Exactly solvable pieces for the SU(3) Heisenberg model on a partly diamond-decorated square-octagon lattice, J = (1, 1, 1)

SU(3) spins, each with three colours, sit on the infinite square-octagon lattice with each bond of one kind replaced by a bonded pair of sites, each joined to both its ends. Its 2D cell has twelve sites (A1 to A4, B1 to B8), and A3(0,−1) is A3 shifted by (0,−1) cells. Each cell's 22 bonds form three symmetry classes:
class 1, J₁ = 1: A1–B1, A1–B2, A1–B4, A1–B6, A2–B1, A2–B3, A2–B4, A2–B7, A3–B3, A3–B5, A3–B7, A3–B8, A4–B2, A4–B5, A4–B6, A4–B8 (making 12-site groups)
class 2, J₂ = 1: B1–B4, B2–B6, B3–B7, B5–B8 (making dimers)
class 3, J₃ = 1: A1–A3(0,−1), A2–A4(1,0) (original bonds, making dimers)
H = Σ J Pᵢⱼ counts each bond once, and Pᵢⱼ swaps two sites' colours. Bound the ground-state energy per site, e.

Decimal bounds are rounded outwards (lower ones down, upper ones up). Gaps and percentages come from the printed numbers.

Let pₖ be the mean of ⟨P⟩ over class k. The classes have 4/3, 1/3 and 1/6 bonds per site, so e = (4/3)p₁ + (1/3)p₂ + (1/6)p₃. An operator inequality on a small piece, averaged over its symmetry copies, constrains p₁, p₂ and p₃ in any state. Minimizing e under such constraints gives a lower bound. A piece's sites are numbered as listed. The sum C of all swaps within a set equals Σ (column − row) over the boxes of its Young diagram, which has at most three rows, and subsets' diagrams combine by the Littlewood–Richardson rule. Diagrams are given by row lengths, in the order of the C terms.

Single bonds allow −1 ≤ p₁, p₂, p₃ ≤ 1, so e ≥ −11/6, with the optimum p = (−1, −1, −1).

Stars.
(a) On the three-arm star {B1, A1, A2, B4}, P₁₂+P₁₃+P₁₄ = C(1…4) − C(2…4) has minimum −2, at [2,1,1] [2,1] (C = −2, 0), and next −1, at [3,1] [3] (C = 2, 3). Its bonds 1–2, 1–3 (class 1) and 1–4 (class 2) give 2p₁ + p₂ ≥ −2, which the last optimum's −3 violates.
(b) On the five-arm star {A1, B1, B2, B4, B6, A3(0,−1)}, P₁₂+P₁₃+P₁₄+P₁₅+P₁₆ = C(1…6) − C(2…6) has minimum −2, at [3,2,1] [3,2] (C = 0, 2) and [4,1,1] [4,1] (C = 3, 5), and next −1, for example at [2³] [2,2,1] (C = −3, −2). Its bonds 1–2, 1–3, 1–4, 1–5 (class 1) and 1–6 (class 3) give 4p₁ + p₃ ≥ −2, which the last optimum's −5 violates.
By (a) and (b), e = (1/3)(2p₁ + p₂) + (1/6)(4p₁ + p₃) ≥ −2/3 − 1/3 = −1, now at p = (−1/2, −1, 0).

Simplices gain nothing, as p = (−1/2, −1, 0) still satisfies the one inequality kept for these pieces: 2p₁ + p₂ ≥ −3, from equal weights on the triangle {A2, B1, B4}.

Complete multipartite pieces.
(c) On the square {A1, A2, B1, B4} (opposite corners first), P₁₃+P₁₄+P₂₃+P₂₄ = C(1…4) − C(3,4) − C(1,2) has minimum −2, at [2,1,1] [2] [1,1] (C = −2, 1, −1) and [2,2] [2] [2] (C = 0, 1, 1), up to swapping like groups of sites, and next 0, for example at [2,1,1] [1,1] [1,1] (C = −2, −1, −1). Its four bonds of class 1 give 4p₁ ≥ −2, which the last optimum's −2 just meets.
They gain nothing, as p = (−1/2, −1, 0) still satisfies the one inequality kept for these pieces.

Pieces with weighted inner bonds gain nothing, as p = (−1/2, −1, 0) still satisfies all 13 inequalities kept for these pieces, which aren't listed here.

Trial states give upper bounds.
A group of n sites, antisymmetrized in n colours, has P = −1 inside. Between groups of n and m sites with s colours in common, ⟨P⟩ = s/(nm).
Colour {A1, B2} with 1,2, {A2, B7} with 1,2, {A3, B3} with 2,3, {A4, B6} with 2,3, {B1, B4} with 1,3 and {B5, B8} with 1,3, and repeat in every cell. Then p₁ = (4 × (−1) + 12 × 1/4)/16 = −1/16, p₂ = (2 × (−1) + 2 × 1/4)/4 = −3/8 and p₃ = 1/4, so e ≤ −1/6 < −0.1666.
Colour {A1, B1, B4} with 1,2,3, {A2, B3, B7} with 1,2,3, {A3, B5, B8} with 1,2,3 and {A4, B2, B6} with 1,2,3, and repeat in every cell. Then p₁ = (8 × (−1) + 8 × 1/3)/16 = −1/3, p₂ = −1 and p₃ = 1/3, so e ≤ −13/18 < −0.7222.
Random colours have e = 11/18, and the second state gains 4/3 on that.

Each row keeps the pieces above it, except in the last column. Gaps run from the exact fractions above to the −13/18 of the second state, relative to that gain.
pieces added | inequalities kept for these pieces (the strongest for each left side) | e ≥ | gap | e ≥ from these and single bonds
single bonds | 6 | −1.8334 | 83% | −1.8334
stars | 7 | −1.0000 | 21% | −1.0000
simplices | 1 | −1.0000 | 21% | −1.8334
complete multipartite pieces | 1 | −1.0000 | 21% | −1.1667
pieces with weighted inner bonds | 13 | −1.0000 | 21% | −1.1667
The last column also rests on:
  8p₁ + p₂ ≥ −5, from weights 3 (2–3, 2–4) and 1 (1–2, 1–3, 1–4) on the braced square {B1, B4, A1, A2}
  for complete multipartite pieces, e = (1/3)p₂ + (1/6)p₃ + (1/3)(4p₁) ≥ −1/3 − 1/6 − 2/3 = −7/6
  for pieces with weighted inner bonds, e = (1/6)p₂ + (1/6)p₃ + (1/6)(8p₁ + p₂) ≥ −1/6 − 1/6 − 5/6 = −7/6
Of the inequalities kept in all rows together, 17 aren't printed above, as no bound in the table needs them.

So −1.0000 ≤ e ≤ −0.7222. The second state leaves slack 1/3 in (a) and 1 in (b). Multiplied by 1/3 and 1/6, that is 40% and 60% of the gap of 5/18. With e ≤ −13/18, single bonds and the lettered inequalities force −0.500 ≤ p₁ ≤ −0.166; p₂ ≤ −0.166. Separable pairs have p₁ ≥ 0 and p₂ ≥ 0, so there are entangled bonds in classes 1 and 2.

With unweighted pieces alone, the bound depends on the number of colours as follows:
colours | inequalities that decide | e ≥
2 | 4p₁ + p₃ ≥ −1 (five-arm star); 2p₁ + p₂ ≥ 0 (triangle) | −1/6
3 | 2p₁ + p₂ ≥ −2 (three-arm star); 4p₁ + p₃ ≥ −2 (five-arm star) | −1
4 | p₂ ≥ −1 (bond); 4p₁ ≥ −3 (four-arm star); 4p₁ + p₃ ≥ −3 (five-arm star) | −4/3
5 | p₁ ≥ −1 (bond); p₂ ≥ −1 (bond); 4p₁ + p₃ ≥ −4 (five-arm star) | −5/3
6 or 8 | p₁ ≥ −1 (bond); p₂ ≥ −1 (bond); p₃ ≥ −1 (bond) | −11/6